A conformal image of the disc, of degree 13 and with twofold symmetry

The region is the image of |z| < 1 under f = z + 2z³/9 + 2z⁵/15 + 2z⁷/21 + 2z⁹/27 + 2z¹¹/33 + z¹³/39. Bound the lowest eigenvalue λ of the continuum −∇² with a hard wall.

Bounds are rounded outwards (lower ones down, upper ones up). Gaps and percentages come from the printed bounds.

Here f′ = 1 + 2z²/3 + 2z⁴/3 + 2z⁶/3 + 2z⁸/3 + 2z¹⁰/3 + z¹²/3. As (1 − z²)f′ = 1 − z²/3 − z¹²/3 − z¹⁴/3 has a positive real part, f is close-to-convex and so one-to-one (Kaplan). Pulled back to the disc, with z = r exp(iθ), the problem is −∇²ψ = λ|f′|²ψ. The area is π(1 + 4/27 + 4/45 + 4/63 + 4/81 + 4/99 + 1/117) ≤ 1.39887π, so with j = 2.4048255…, Faber–Krahn gives λ ≥ j²/1.39887 ≥ 4.134. The trial state 1 − r² gives λ ≤ 1/(1/6 + 1/135 + 2/945 + 1/1134 + 2/4455 + 1/3861 + 1/24570) ≤ 5.624. The torsion function solves −∇²w₁ = |f′|² term by term:

source | term of w₁ | ∫source×w₁/π
1 | (1 − r²)/4 | 0.142176
4r⁴/9 | (1 − r⁶)/81 | 0.011100
4r⁸/9 | (1 − r¹⁰)/225 | 0.004575
4r¹²/9 | (1 − r¹⁴)/441 | 0.002500
4r¹⁶/9 | (1 − r¹⁸)/729 | 0.001578
4r²⁰/9 | (1 − r²²)/1089 | 0.001087
r²⁴/9 | (1 − r²⁶)/6084 | 0.000199
4r²/3 × cos 2θ | (r² − r⁴)/9 × cos 2θ | 0.009759
8r⁶/9 × cos 2θ | 2(r² − r⁸)/135 × cos 2θ | 0.002781
8r¹⁰/9 × cos 2θ | 2(r² − r¹²)/315 × cos 2θ | 0.001554
8r¹⁴/9 × cos 2θ | 2(r² − r¹⁶)/567 × cos 2θ | 0.000996
8r¹⁸/9 × cos 2θ | 2(r² − r²⁰)/891 × cos 2θ | 0.000694
4r²²/9 × cos 2θ | (r² − r²⁴)/1287 × cos 2θ | 0.000256
4r⁴/3 × cos 4θ | (r⁴ − r⁶)/15 × cos 4θ | 0.002646
8r⁸/9 × cos 4θ | 2(r⁴ − r¹⁰)/189 × cos 4θ | 0.000987
8r¹²/9 × cos 4θ | 2(r⁴ − r¹⁴)/405 × cos 4θ | 0.000633
8r¹⁶/9 × cos 4θ | 2(r⁴ − r¹⁸)/693 × cos 4θ | 0.000441
4r²⁰/9 × cos 4θ | (r⁴ − r²²)/1053 × cos 4θ | 0.000163
4r⁶/3 × cos 6θ | (r⁶ − r⁸)/21 × cos 6θ | 0.001021
8r¹⁰/9 × cos 6θ | 2(r⁶ − r¹²)/243 × cos 6θ | 0.000434
8r¹⁴/9 × cos 6θ | 2(r⁶ − r¹⁶)/495 × cos 6θ | 0.000302
4r¹⁸/9 × cos 6θ | (r⁶ − r²⁰)/819 × cos 6θ | 0.000111
4r⁸/3 × cos 8θ | (r⁸ − r¹⁰)/27 × cos 8θ | 0.000444
8r¹²/9 × cos 8θ | 2(r⁸ − r¹⁴)/297 × cos 8θ | 0.000205
4r¹⁶/9 × cos 8θ | (r⁸ − r¹⁸)/585 × cos 8θ | 0.000075
4r¹⁰/3 × cos 10θ | (r¹⁰ − r¹²)/33 × cos 10θ | 0.000190
4r¹⁴/9 × cos 10θ | (r¹⁰ − r¹⁶)/351 × cos 10θ | 0.000046
2r¹²/3 × cos 12θ | (r¹² − r¹⁴)/78 × cos 12θ | 0.000023

The last column adds up to m₁ ≤ 0.18698. The disc with the same torsional rigidity πm₁ has a lower level (Kohler-Jobin), so λ ≥ j²/√(8m₁) ≥ 4.7285. Iterate −∇²wₙ₊₁ = |f′|²wₙ exactly, with mₙ = ∫|f′|²wₙ/π and m₀ = area/π. Then wₙ has the energy m₂ₙ₋₁/m₂ₙ, an upper bound, and the variance m₂ₙ₋₂/m₂ₙ − (m₂ₙ₋₁/m₂ₙ)². From below, Payne–Rayner's (∫ψ)² ≥ (4π/λ)∫ψ² gives λ²ⁿ⁺¹ ≥ 4/m₂ₙ, and Temple can use λ₂ ≥ 8.26, twice Faber–Krahn's bound (Krahn–Szegő).

n | m₂ₙ₋₁ | m₂ₙ | variance | Payne–Rayner | Temple | upper | Temple's gap/upper | time so far
1 | 0.1869769 | 0.03356357 | 10.644 | 4.9211 | 1.612 | 5.571 | 71% | 7 ms
2 | 0.006266502 | 0.001181388 | 0.274 | 5.0808 | 5.211 | 5.3044 | 1.8% | 60 ms
3 | 0.0002233964 | 4.228788×10⁻⁵ | 0.0293 | 5.1384 | 5.2729 | 5.2828 | 0.19% | 0.2 s

The best mixtures of the first two, three and four iterates put λ in [5.233, 5.289], [5.2783, 5.2797] and [5.279572, 5.279579]. Against the last upper bound, Faber–Krahn is 22% too low, and Kohler-Jobin 10%.